A ladder of bounds on the lowest ¹A′, ³A′ and ³A″ levels of Li₂H⁵⁺ (isosceles triangle with apex angle 120°, R = 1 bohr)

Two electrons move in the continuum around fixed nuclei: Li(1) and H are each a distance R from Li(2), at an angle of 120°, where R = 1. In atomic units Ĥ = h₁ + h₂ + 1/r₁₂, with h = −∇²/2 − 3/r_Li(1) − 3/r_Li(2) − 1/r_H. Energies omit the nuclear repulsion, 3/1 + 9/1 + 3/1.732 ≈ 13.732. The point group is Cs, with Li(1) at (0.65, 0, 0), Li(2) at (−0.33, −0.19, 0) and H at (−0.98, 0.57, 0). In each of the sectors ¹A′ (totally symmetric), ³A′ and ³A″ (transforming like z), the levels are E₀ ≤ E₁ ≤ …, with each multiplet counted once. Enclose E₀.

Bounds are rounded outwards (lower ones and ρ down, upper ones up). Percentage gaps come from the printed numbers.

The simplest bound unites the centres. With the hydrogen-like g_A = −∇²/2 − 7/r_A, h = (3/7)g_Li(1) + (3/7)g_Li(2) + (1/7)g_H, so dropping the repulsion and filling each g's shells gives at least −49 for singlets (1s²) and −30.625 for triplets (1s 2s). The states of h below −2.03 are counted by the eigenvalues above 1 of its Birman–Schwinger kernel. Expanding that in 1518 Sturmians, with a bound on the rest, shows that eigenvalue number 14 is at most 0.96, so there are only 13: 9×a′ + 4×a″. Gaussian orbitals |i⟩ approximate those, and 5×a′ + 2×a″ more allow for correlation. Bounds on their residuals prove h ≥ Σ eᵢ|i⟩⟨i| − 2.03(1 − P), where P projects on all 20. These are the main ones used below, with their radius about the centre of charge, their mean inverse distance from each kind of centre (which shows where they sit) and their e:

orbital | √⟨r²⟩ | ⟨1/r_Li(1)⟩ | ⟨1/r_Li(2)⟩ | ⟨1/r_H⟩ | e
1a′ | 0.653 | 1.84 | 2.31 | 0.84 | −9.005
2a′ | 0.816 | 2.35 | 1.90 | 0.80 | −7.112
3a′ | 1.16 | 0.86 | 1.11 | 1.20 | −4.411
1a″ | 1.16 | 0.96 | 1.04 | 0.70 | −4.150
4a′ | 1.5 | 0.77 | 1.01 | 0.89 | −3.626
5a′ | 1.6 | 0.96 | 0.78 | 0.77 | −3.098
2a″ | 1.7 | 0.76 | 0.73 | 0.65 | −2.678
3a″ | 1.9 | 0.60 | 0.64 | 0.56 | −2.373

¹A′ has 14·15/2 (a′⊗a′) + 6·7/2 (a″⊗a″) = 126 configurations. ³A′ has 14·13/2 (a′⊗a′) + 6·5/2 (a″⊗a″) = 106 configurations. ³A″ has 14·6 (a′⊗a″) = 84 configurations. Without repulsion a configuration has its bare energy, the sum of its e. A state with an electron outside P is only known to lie above −9.005 − 2.03 = −11.035, a ceiling on every bound from these orbitals. Bazley's projection restores part of the repulsion: by Cauchy–Schwarz, 1/r₁₂ is at least the operator that is (Q r₁₂ Q)⁻¹ on a set Q of configurations and 0 elsewhere, so that replacement lowers every level.

Alone in Q, a configuration is lifted by 1/⟨r₁₂⟩, which is less than its true ⟨1/r₁₂⟩, while the others stay at their bare energies. The lowest few are:

sector | configuration | bare | ⟨r₁₂⟩ | bare + 1/⟨r₁₂⟩ | ⟨1/r₁₂⟩
¹A′ | (1a′)² | −9.005 − 9.005 = −18.010 | 0.8260 | −16.80 | 1.62
¹A′ | 1a′ 2a′ | −9.005 − 7.112 = −16.117 | 0.6972 | −14.68 | 1.96
¹A′ | (2a′)² | −7.112 − 7.112 = −14.224 | 0.9846 | −13.21 | 1.50
¹A′ | 1a′ 3a′ | −9.005 − 4.411 = −13.416 | 1.197 | −12.58 | 1.09
³A′ | 1a′ 2a′ | −9.005 − 7.112 = −16.117 | 1.166 | −15.26 | 0.966
³A′ | 1a′ 3a′ | −9.005 − 4.411 = −13.416 | 1.327 | −12.66 | 0.879
³A′ | 1a′ 4a′ | −9.005 − 3.626 = −12.631 | 1.535 | −11.98 | 0.767
³A′ | 1a′ 5a′ | −9.005 − 3.098 = −12.103 | 1.582 | −11.47 | 0.746
³A″ | 1a′ 1a″ | −9.005 − 4.150 = −13.155 | 1.296 | −12.38 | 0.901
³A″ | 1a′ 2a″ | −9.005 − 2.678 = −11.683 | 1.676 | −11.09 | 0.706
³A″ | 1a′ 3a″ | −9.005 − 2.373 = −11.378 | 1.878 | −10.85 | 0.620
³A″ | 2a′ 1a″ | −7.112 − 4.150 = −11.262 | 1.319 | −10.50 | 0.889

With Q made of all configurations of the lowest orbitals (19 s in all), each sector's first two levels are bounded as follows:

orbitals | size of Q in ¹A′ | E₀ ≥ | E₁ ≥ | size of Q in ³A′ | E₀ ≥ | E₁ ≥ | size of Q in ³A″ | E₀ ≥ | E₁ ≥
1 | 1 | −16.800 | −16.117 | 0 | −16.117 | −13.416 | 0 | −13.155 | −11.683
2 | 3 | −16.738 | −14.671 | 1 | −15.260 | −13.416 | 0 | −13.155 | −11.683
3 | 6 | −16.728 | −14.668 | 3 | −15.258 | −12.660 | 0 | −13.155 | −11.683
4 | 7 | −16.723 | −14.668 | 3 | −15.258 | −12.660 | 3 | −12.383 | −11.683
6 | 16 | −16.694 | −14.642 | 10 | −15.241 | −12.647 | 5 | −12.373 | −11.683
9 | 31 | −16.688 | −14.605 | 22 | −15.228 | −12.641 | 14 | −12.365 | −11.378
13 | 55 | −16.683 | −14.603 | 42 | −15.227 | −12.622 | 36 | −12.343 | −11.084
16 | 88 | −16.638 | −14.546 | 72 | −15.200 | −12.612 | 48 | −12.338 | −11.084
20 | 126 | −16.604 | −14.460 | 106 | −15.185 | −12.590 | 84 | −12.308 | −11.049

For a normalized ψ of K symmetrized correlated Gaussians, λ = ⟨Ĥ⟩ is an upper bound and r = (Ĥ − λ)ψ is the residual. If λ < ρ ≤ E₁, then (Ĥ − E₀)(Ĥ − ρ) ≥ 0, which gives Temple's E₀ ≥ λ − ‖r‖²/(ρ − λ). Even with half its kinetic energy, h is certified to stay above −13.8. So with T the electrons' kinetic energy and any s > 0, Ĥ + c ≥ (T + s)/2 for c = 27.6 + s/2. Dividing the product by Ĥ + c discounts the residual's short wavelengths, and gives the weighted bound E₀ ≥ λ − μ(ρ + c)/(ρ − λ) for a certified μ ≥ 2⟨r|(T + s)⁻¹|r⟩. Both norms are rounded up far enough to cover the rounding of λ.

¹A′ has ρ = −14.46, s = 5 and c = 30.1:

K | λ | ‖r‖² | μ | Temple's bound | weighted bound | seconds
4 | −16.239 | 39.1 | 0.484 | −38.3 | −20.495 | 0.3
8 | −16.436 | 28.2 | 0.176 | −30.8 | −17.830 | 0.5
16 | −16.497 | 17.8 | 0.0458 | −25.24 | −16.849 | 1.0
32 | −16.5149 | 8.69 | 0.00844 | −20.75 | −16.5792 | 2.2
64 | −16.51790 | 3.50 | 0.00108 | −18.22 | −16.52611 | 5.7
128 | −16.518280 | 1.53 | 0.000103 | −17.262 | −16.519063 | 15
256 | −16.518313 | 0.489 | 1.38×10⁻⁵ | −16.756 | −16.518418 | 38

In the last row ρ − λ = 2.058313, so the weighted bound subtracts 1.38×10⁻⁵·15.64/2.058313 ≤ 0.000105.

³A′ has ρ = −12.59, s = 5 and c = 30.1:

K | λ | ‖r‖² | μ | Temple's bound | weighted bound | seconds
4 | −14.951 | 42.6 | 0.384 | −33.0 | −17.799 | 0.09
8 | −15.091 | 34.7 | 0.147 | −29.0 | −16.121 | 0.2
16 | −15.143 | 15.0 | 0.0314 | −21.02 | −15.359 | 0.4
32 | −15.1586 | 9.25 | 0.00559 | −18.76 | −15.1968 | 0.9
64 | −15.16071 | 3.06 | 0.000678 | −16.36 | −15.16533 | 2.3
128 | −15.160941 | 1.52 | 9.01×10⁻⁵ | −15.753 | −15.161555 | 6.8
256 | −15.1609713 | 0.453 | 1.05×10⁻⁵ | −15.338 | −15.1610429 | 40

In the last row ρ − λ = 2.5709713, so the weighted bound subtracts 1.05×10⁻⁵·17.51/2.5709713 ≤ 0.0000716.

³A″ has ρ = −11.049, s = 5 and c = 30.1:

K | λ | ‖r‖² | μ | Temple's bound | weighted bound | seconds
4 | −12.119 | 21.2 | 0.269 | −32.0 | −16.909 | 0.2
8 | −12.229 | 12.5 | 0.0775 | −22.9 | −13.481 | 0.4
16 | −12.271 | 8.71 | 0.0244 | −19.40 | −12.652 | 0.9
32 | −12.2818 | 4.32 | 0.00524 | −15.79 | −12.3628 | 2.0
64 | −12.2837 | 2.27 | 0.00118 | −14.13 | −12.3020 | 5.9
128 | −12.28416 | 0.996 | 0.000263 | −13.091 | −12.28822 | 20
256 | −12.284255 | 0.615 | 5.37×10⁻⁵ | −12.783 | −12.285084 | 69

In the last row ρ − λ = 1.235255, so the weighted bound subtracts 5.37×10⁻⁵·19.051/1.235255 ≤ 0.000829.

Here are the lower bounds together. In brackets is each one's gap to the best upper bound, relative to the ionization energy (the ion's ground energy, from a separate trial function, less this level's upper bound: −9.002 + 16.518 = 7.516 for ¹A′, −9.002 + 15.160 = 6.158 for ³A′, −9.002 + 12.284 = 3.282 for ³A″).

method | ¹A′ | ³A′ | ³A″
united centres | −49 (432%) | −30.625 (251%) | −30.625 (559%)
bare | −18.010 (20%) | −16.117 (16%) | −13.155 (27%)
Bazley, one configuration | −16.800 (3.7%) | −15.260 (1.6%) | −12.384 (3.0%)
Bazley, 20 orbitals | −16.604 (1.1%) | −15.185 (0.39%) | −12.308 (0.72%)
Temple | −16.756 (3.2%) | −15.338 (2.9%) | −12.783 (15%)
weighted | −16.518418 (0.0014%) | −15.1610429 (0.0012%) | −12.285084 (0.025%)
E₀ ∈ | [−16.518418, −16.518313] | [−15.1610429, −15.1609713] | [−12.285084, −12.284255]

³A′ − ¹A′ is in [1.3572701, 1.3574467], and the first row whose bound on ³A′ proves that order is "bare". ³A″ − ¹A′ is in [4.233229, 4.234163], and the first row whose bound on ³A″ proves that order is "bare". Adding at least 13.732 for the centres puts ¹A′ above −2.787, at least 6.213 above separated ground-state Li²⁺ + Li²⁺ + H⁺ (−9/2 − 9/2 = −9). Adding at least 13.732 for the centres puts ³A′ above −1.430, at least 7.570 above separated ground-state Li²⁺ + Li²⁺ + H⁺. The lowest triplet is ³A′, as the same methods give ³A″ ≥ −12.285084. The last trial functions have these means, which are not bounds (Σ runs over the electrons, and equivalent centres are averaged):

state | kinetic energy | r₁₂ | 1/r₁₂ | Σ1/r_Li(1) | Σ1/r_Li(2) | Σ1/r_H
¹A′ | 8.078 | 0.938 | 1.368 | 3.771 | 4.334 | 1.652
³A′ | 10.401 | 1.20 | 0.932 | 4.136 | 4.148 | 1.642
³A″ | 6.381 | 1.40 | 0.833 | 2.754 | 3.240 | 1.515